Magnetization steps of spins 3/2 on a gyroelongated triangular pyramid

All 7 sites have spin s = 3/2. H = Σ J Sᵢ·Sⱼ over 15 bonds:
J = 1 on 1–2, 1–3, 1–4, 1–5, 1–7, 2–3, 2–5, 2–6, 2–7, 3–4, 3–6, 3–7, 4–5, 4–6, 5–6
Bound the lowest energy E(S) of each total spin. With M the total Sᶻ, which M are provably the ground state's in H − hM?

Bounds on E(S) are rounded outwards (lower ones down, upper ones up), and the largest ε is rounded up. Gaps, steps and percentages come from the printed numbers.

The polarized state has E(21/2) = 15×2.25 = 33.75. A magnon Σ uᵢS⁻ᵢ lowers this by ε if εuᵢ = Σⱼ J sⱼ(uᵢ − uⱼ). Here Σⱼ J sⱼ is 7.5 on {1,2,3}, 6 on {4,5,6} and 4.5 on {7}, which leads to ε(ε² − 12ε + 63/2)(ε² − (33/2)ε + 261/4)² = 0. The largest ε is the top root of ε² − (33/2)ε + 261/4, just under 9.9271 (2-fold). With each spin split into 2s spins 1/2, magnons are bosons whose hard cores and SᶻSᶻ repulsion (J > 0) only raise the energy, so E(21/2 − k) ≥ 33.75 − 9.9271k, and ε is the saturation field.

For S = 5/2, split H − 3M into solvable pieces, whose minima add up to a lower bound. S(A) sums the spins on the sites A. M′ is a piece's own M:
  0.5 S(1,4,5)² − 1.5M′ is least at spin 1/2: 0.5×0.75 − 1.5×(1/2) = −0.375; likewise S(2,5,6)² and S(3,4,6)²
  0.5 S(1,2,3,7)² − 1.5M′ is least at spin 1: 0.5×2 − 1.5×1 = −0.5
The pieces' fields total 2×1.5 = 3 on 1…6; 1.5 on 7. The field missing on single spins costs at most 1.5×(3/2) = 2.25. Subtract the squares' s(s+1) terms, 24.375. The sum is −3×0.375 − 0.5 − 2.25 − 24.375 = −28.25, so at M = S, E(S) ≥ −28.25 + 3S.

A moment bound minimizes ⟨H⟩ requiring only ⟨O†O⟩ ≥ 0 for spin polynomials O of a given degree (at degree 3, scalars and vectors on connected sites), and that S² acts as S(S+1) in the moments used. From degree 2 it also uses two facts about a sector's lowest state: ⟨[H, Sᵢ·Sⱼ×Sₖ]⟩ = 0, and ⟨[O, [H, O]]⟩ ≥ 0 for O = Σ c Sᵢ·Sⱼ. At S = 5/2 the sizes are 6 (<0.1 s), 56 (<0.1 s) and 347 (0.2 s) moments. Certified bounds on E(S), with the pieces retuned for each S:
S | multiplets | magnons ≥ | pieces ≥ | degree 1 ≥ | degree 2 ≥ | degree 3 ≥ | trial ≤
19/2 | 6 | 23.822 | 23.250 | 16.994 | 23.793 | 23.822 | 23.823
17/2 | 21 | 13.895 | 13.750 | 8.305 | 14.850 | 14.910 | 14.915
15/2 | 56 | 3.968 | 5.250 | 0.636 | 6.923 | 7.013 | 7.021
13/2 | 119 | −5.959 | −1.750 | −6.013 | 0.014 | 0.134 | 0.157
11/2 | 210 | −15.886 | −8.250 | −11.641 | −5.875 | −5.724 | −5.688
9/2 | 315 | −25.813 | −13.250 | −16.247 | −10.742 | −10.559 | −10.514
7/2 | 400 | −35.740 | −17.750 | −19.829 | −14.585 | −14.373 | −14.303
5/2 | 426 | −45.667 | −20.750 | −22.384 | −17.403 | −17.163 | −17.066
3/2 | 364 | −55.594 | −23.250 | −23.907 | −19.192 | −18.911 | −18.833
1/2 | 210 | −65.521 | −23.250 | −24.358 | −19.770 | −19.515 | −19.366

Relative to the spectrum's width, about 33.75 + 19.366 = 53.116, the worst gaps to the trial energies are 87% for magnons (at S = 1/2), 8.3% for pieces (at S = 3/2), 13% for degree 1 (at S = 19/2), 0.76% for degree 2 (at S = 1/2) and 0.28% for degree 3 (at S = 1/2).

M = S is lowest wherever its trial energy − hS is below the lower bound − hS′ of every other spin S′. That proves these steps below saturation:
  M = 1/2 between h = 0 and −18.911 + 19.366 = 0.455
  M = 3/2 between h = −18.833 + 19.515 = 0.682 and −17.163 + 18.833 = 1.67
  M = 5/2 between h = −17.066 + 18.911 = 1.845 and −14.373 + 17.066 = 2.693
  M = 7/2 between h = −14.303 + 17.163 = 2.86 and −10.559 + 14.303 = 3.744
  M = 9/2 between h = −10.514 + 14.373 = 3.859 and −5.724 + 10.514 = 4.79
  M = 11/2 between h = −5.688 + 10.559 = 4.871 and 0.134 + 5.688 = 5.822
  M = 13/2 between h = 0.157 + 5.724 = 5.881 and 7.013 − 0.157 = 6.856
  M = 15/2 between h = 7.021 − 0.134 = 6.887 and 14.91 − 7.021 = 7.889
  M = 17/2 between h = 14.915 − 7.013 = 7.902 and 23.822 − 14.915 = 8.907
  M = 19/2 between h = 23.823 − 14.91 = 8.913 and 33.75 − 23.823 = 9.927
The widest of these, at 19/21 of the full M, spans 10% of the saturation field.